Relaxation of a shock in a biased exclusion process with up to 4 particles a site

A particle hops from a site with a to a neighbour with b at rate u(a)v(b) times 25/26 to the right and 1/26 to the left, where u(1…4) = 1, 1, 1, 3 and v(0…3) = 3, 3, 1, 1. Detailed balance makes minus the generator similar to a symmetric H = Σhᵢ on the infinite chain. Bound Δ, the infimum of its positive spectrum over finite changes to the empty chain, the full chain and the kink that is empty on the left and full on the right.

All bounds are rounded outwards (lower ones down, upper ones up). The percentage width comes from the printed bounds, as does the percentage after “at least”, which is rounded down.

By occupations, minus the generator has these nonzero blocks on one bond:
01 10 (and 1 more with this spectrum): [[3,−3], [−75,75]]/26, eigenvalues 0, 3
02 11 20: [[3,−3,0], [−75,78,−3], [0,−75,75]]/26, eigenvalues 0, 63/26, 93/26
03 12 21 30: [[3,−3,0,0], [−25,28,−3,0], [0,−75,76,−1], [0,0,−75,75]]/26, characteristic polynomial x(338x³ − 2366x² + 5045x − 3042), eigenvalues 0, 1.02, 2.66, 3.33
04 13 22 31 40: [[9,−9,0,0,0], [−25,28,−3,0,0], [0,−25,26,−1,0], [0,0,−75,76,−1], [0,0,0,−225,225]]/26, eigenvalues 0, 0.828, 1.54, 2.92, 8.71
14 23 32 41: [[9,−9,0,0], [−25,26,−1,0], [0,−25,26,−1], [0,0,−225,225]]/26, characteristic polynomial x(338x³ − 3718x² + 7197x − 3717), eigenvalues 0, 0.904, 1.40, 8.70
24 33 42: [[3,−3,0], [−25,26,−1], [0,−75,75]]/26, characteristic polynomial x(676x² − 2704x + 2103), eigenvalues 0, (52 − √601)/26, (52 + √601)/26
The largest eigenvalue of any block is at most 44/5. The slowest blocks on two bonds are
3 particles: eigenvalues 0, 0.968, 2.58, 2.76, 2.88, …
4 particles: eigenvalues 0, 0.815, 1.48, 2.54, 2.85, …
5 particles: eigenvalues 0, 0.897, 1.40, 1.87, 2.69, …
6 particles: eigenvalues 0, 1.04, 1.48, 1.82, 2.11, …
7 particles: eigenvalues 0, 0.978, 1.46, 1.78, 1.97, …
8 particles: eigenvalues 0, 0.792, 1.48, 1.58, 1.89, …
9 particles: eigenvalues 0, 0.883, 1.36, 1.88, 2.79, …
244 334 343 424 433 442: [[3,−3,0,0,0,0], [−25,29,−3,−1,0,0], [0,−75,78,0,−3,0], [0,−75,0,78,−3,0], [0,0,−75,−25,101,−1], [0,0,0,0,−75,75]]/26, characteristic polynomial x(x − 1)(x − 3)²(169x² − 1183x + 1953), eigenvalues 0, 1, (91 − √469)/26, 3 (×2), (91 + √469)/26

Upper bounds. A lone particle or hole has the band w(1 − (5/13)cos k), with w = 3, so Δ ≤ 24/13. A kink's sector has exactly one zero mode, so by min–max the second level of any truncation is at least Δ. The configurations …0044…, …001344…, …0010344…, …002244…, …0014344… give [[9,−9,0,0,0], [−25,34,−3,−3,−3], [0,−75,84,0,0], [0,−25,0,32,0], [0,−75,0,0,90]]/26, whose lowest level is about 0.0141 and whose second is at most 1.02. A droplet, a few particles in the empty chain or holes in the full one, has no zero mode, so its first level counts. It is taken up to translation, at k = 0. Keeping more and more configurations, and leaving out sectors that repeat a last bound:
sector of | configurations kept | Δ ≤ | seconds, including any abandoned larger truncations
…0044… | 5, 23, 226 | 1.02, 0.786, 0.77358 | 0.6
…00144… | 7, 29, 272 | 1.11, 0.884, 0.872 | 0.7
…00244… | 8, 32, 290 | 1.07, 0.983, 0.974 | 0.6
…00344… | 7, 29, 272 | 1.06, 0.935, 0.926 | 0.8
…00200… | 3, 5, 9, 15, 31 | 2.57, 2.56, 2.56, 2.56, 2.56 | 0.04
…00300… | 6, 15, 45, 120, 496 | 2.80, 2.79, 2.79, 2.79, 2.79 | 0.9
…00400… | 7, 22, 95, 372 | 3.55, 3.42, 3.42, 3.42 | 1
…004100… | 12, 45, 238 | 3.66, 3.57, 3.57 | 1
…44144… | 6, 15, 45, 120, 496 | 3.36, 3.29, 3.29, 3.29, 3.29 | 1
…44044… | 7, 22, 95, 372 | 3.92, 3.64, 3.62, 3.62 | 1
…440344… | 12, 45, 238 | 4.63, 4.21, 4.18 | 0.9

Lower bounds. Let εₘ be the least nonzero level of m consecutive terms with open ends. Terms more than 1 apart commute, so their products are ≥ 0, and ‖h‖ ≤ 44/5. Squaring the block and adding its translates, as Knabe did, then gives Δ ≥ (mεₘ − 44/5)/(m − 1), which no length below makes positive. More flexibly, a semidefinite program makes Σᵢⱼhᵢhⱼ/(m − |i − j|) − γΣhᵢ/m + Y⊗1 − 1⊗Y ≥ 0 on the block, where Y acts on the excited states of m − 1 terms, within each class of strings that they connect. Over all translates Y cancels and only distant products are missing, so H² ≥ γH and Δ ≥ γ.
m | largest matrix | εₘ ≥ | particles in it | unknowns in Y | γ | seconds
2 | 19 | 0.7919 | 8 | 30 | 0.7702 | 0.09
3 | 85 | 0.7787 | 8 | 813 | 0.77288 | 1
4 | 381 | 0.7751 | 12 | – | not run | 0.5

What mattered at m = 3. Each version of that inequality is limited by a worst block state (uncertified), whose products at distance 0, 1, … add up to about the best γ, in units of its energy. With Y = 0 it has 2, 90, 8% of its energy on successive terms, whereas Y forces equal shares.
version | % of its energy in the leading parts of h, by particles n on the bond | products by distance | γ
Y = 0 | n = 4: 82, n = 5: 7, n = 7: 6, n = 1: 2, the rest: 3 | 1.044, −0.368, 0.001 | 0.676
no products beyond distance 1 | n = 4: 86, n = 5: 7, n = 7: 3, n = 3: 2, the rest: 2 | 0.963, −0.191 | 0.7717
full | n = 4: 86, n = 5: 7, n = 7: 3, n = 3: 2, the rest: 2 | 0.961, −0.189, 0.001 | 0.77288

So 0.77288 ≤ Δ ≤ 0.77358, a width of 0.090% of the upper bound. The sector of …0044… therefore has a level at least 58% below the lone particle's and hole's bands.